He⁺ in a spherical cavity: hypervirial bounds

In atomic units, H = −½∇² − 2/r acts in the 3D continuum region r < 2, with ψ = 0 at r = 2. Use moments of the density to locate E, the lowest level with ℓ = 3, and its force on the wall at r = R = 2, meaning −∂E/∂R at fixed potential. Levels are counted within that sector.

Bounds, including intermediate ones, are rounded outwards (lower ones down, upper ones up). Gaps come from the printed numbers.

With r = 2x and e = 8E, u = r × (radial function) obeys −u″ + Qu = eu, where Q = 12/x² − 8/x. Let ∫u² dx = 1 and w = u′(1)². For g(0) = 0, the commutator with g∂ + ∂g gives ⟨Dg⟩ = g(1)w, where Dg = ½g‴ + 2(e − Q)g′ − Q′g. So
  g = x: w = 2e + 8⟨1/x⟩
  g = x²: w = 4e⟨x⟩ − 24⟨1/x⟩ + 24
  g = x³: w = 6e⟨x²⟩ − 45 + 40⟨x⟩
  g = x⁴: w = 8e⟨x³⟩ − 60⟨x⟩ + 56⟨x²⟩
  g = x⁵: w = 10e⟨x⁴⟩ − 66⟨x²⟩ + 72⟨x³⟩
  g = x⁶: w = 12e⟨x⁵⟩ − 60⟨x³⟩ + 88⟨x⁴⟩
  g = x⁷: w = 14e⟨x⁶⟩ − 39⟨x⁴⟩ + 104⟨x⁵⟩
  g = x⁸: w = 16e⟨x⁷⟩ + 120⟨x⁶⟩
If Dg > 0 inside and g(1) ≤ 0, the two sides have opposite signs, so no level has that e. Dg is linear in e, so checking two energies excludes all between. The windows below are placed knowing the levels, from local-energy bounds.

Removing the wall at r = 2 lowers every level, to the Coulomb level n = 3 + 1 = 4, so E ≥ −2²/(2·4²) = −0.1250. The search therefore starts at e = −1.

g = 3x − 7x² + 4x³ has g(1) = 0 and
  x·Dg = e(6x − 28x² + 24x³) + 192 − 348x + 160x².
At e = −1 that is 192 − 354x + 188x² − 24x³, whose coefficients of x^j(1 − x)^(3 − j) are 192, 222, 56, 2.
At e = 17 that is 192 − 246x − 316x² + 408x³, which stays above 1.4 on 0 < x < 1, coming closest near x = 0.78.
This excludes −1 ≤ e ≤ 17.

g = 3x + x² − 15x³ + 11x⁴ has g(1) = 0 and
  x·Dg = e(6x + 4x² − 90x³ + 88x⁴) + 699x − 1260x² + 616x³.
At e = 17 that is 801x − 1192x² − 914x³ + 1496x⁴, which stays above 23x on 0 < x < 1, coming closest near x = 0.76.
At e = 22 that is 831x − 1172x² − 1364x³ + 1936x⁴, which stays above 1.2x on 0 < x < 1, coming closest near x = 0.74.
This excludes 17 ≤ e ≤ 22.

g = 2x − 16x² + 54x³ − 87x⁴ + 65x⁵ − 18x⁶ has g(1) = 0 and
  x·Dg = e(4x − 64x² + 324x³ − 696x⁴ + 650x⁵ − 216x⁶) + 400 − 2814x + 7380x² − 9162x³ + 5760x⁴ − 1584x⁵.
At e = 22 that is 400 − 2726x + 5972x² − 2034x³ − 9552x⁴ + 12716x⁵ − 4752x⁶, which stays above 0.65 on 0 < x < 1, coming closest near x = 0.43.
At e = 29 that is 400 − 2698x + 5524x² + 234x³ − 14424x⁴ + 17266x⁵ − 6264x⁶, which stays above 0.16 on 0 < x < 1, coming closest near x = 0.70.
This excludes 22 ≤ e ≤ 29.

g = 5x − 66x² + 378x³ − 1173x⁴ + 2080x⁵ − 2093x⁶ + 1109x⁷ − 240x⁸ has g(1) = 0 and
  x·Dg = e(10x − 264x² + 2268x³ − 9384x⁴ + 20800x⁵ − 25116x⁶ + 15526x⁷ − 3840x⁸) + 1624 − 18594x + 85500x² − 202968x³ + 275340x⁴ − 227435x⁵ + 115336x⁶ − 28800x⁷.
At e = 51 that is 1624 − 18084x + 72036x² − 87300x³ − 203244x⁴ + 833365x⁵ − 1165580x⁶ + 763026x⁷ − 195840x⁸, which stays above 0.62 on 0 < x < 1, coming closest near x = 0.57.
At e = 62 that is 1624 − 17974x + 69132x² − 62352x³ − 306468x⁴ + 1062165x⁵ − 1441856x⁶ + 933812x⁷ − 238080x⁸, which stays above 0.79 on 0 < x < 1, coming closest near x = 0.51.
This excludes 51 ≤ e ≤ 62.

Local-energy bounds show that the lowest level is the only one between e = 29 and 51, with the next Δ ≈ 56.9 higher. For each degree of g, linear programs extend chains of excluded windows inwards from those two values until the steps become small, each aimed part of the way to the known level and checked exactly. On what is left, any g with g(1) = 1 puts w between the extremes of Dg.
degree | new windows | e ≥ | e ≤ | gap/Δ | w ≥ | w ≤ | seconds
4 | 0 | 29 | 51 | 0.39 | 69 | 116 | 0.06
6 | 2 | 31 | 51 | 0.35 | 74 | 116 | 0.1
8 | 9 | 34.3 | 38.5 | 0.074 | 80.9 | 89.4 | 0.3
10 | 11 | 36.39 | 37.06 | 0.012 | 85.1 | 86.6 | 0.4
12 | 14 | 36.531 | 36.596 | 0.0011 | 85.44 | 85.58 | 0.6
14 | 17 | 36.5767 | 36.5814 | 8.3e-5 | 85.5393 | 85.5488 | 0.9
The best of these give 4.57208 ≤ E ≤ 4.57268, and the force w/(2R³) = w/16 lies between 5.34620 and 5.34680.

The eigenfunction has e ≈ 36.58, ⟨1/x⟩ ≈ 1.548, ⟨x⟩ ≈ 0.6746 and ⟨x²⟩ ≈ 0.4719 (uncertified), so the first relation reads w ≈ 73.16 + 12.38 ≈ 85.5.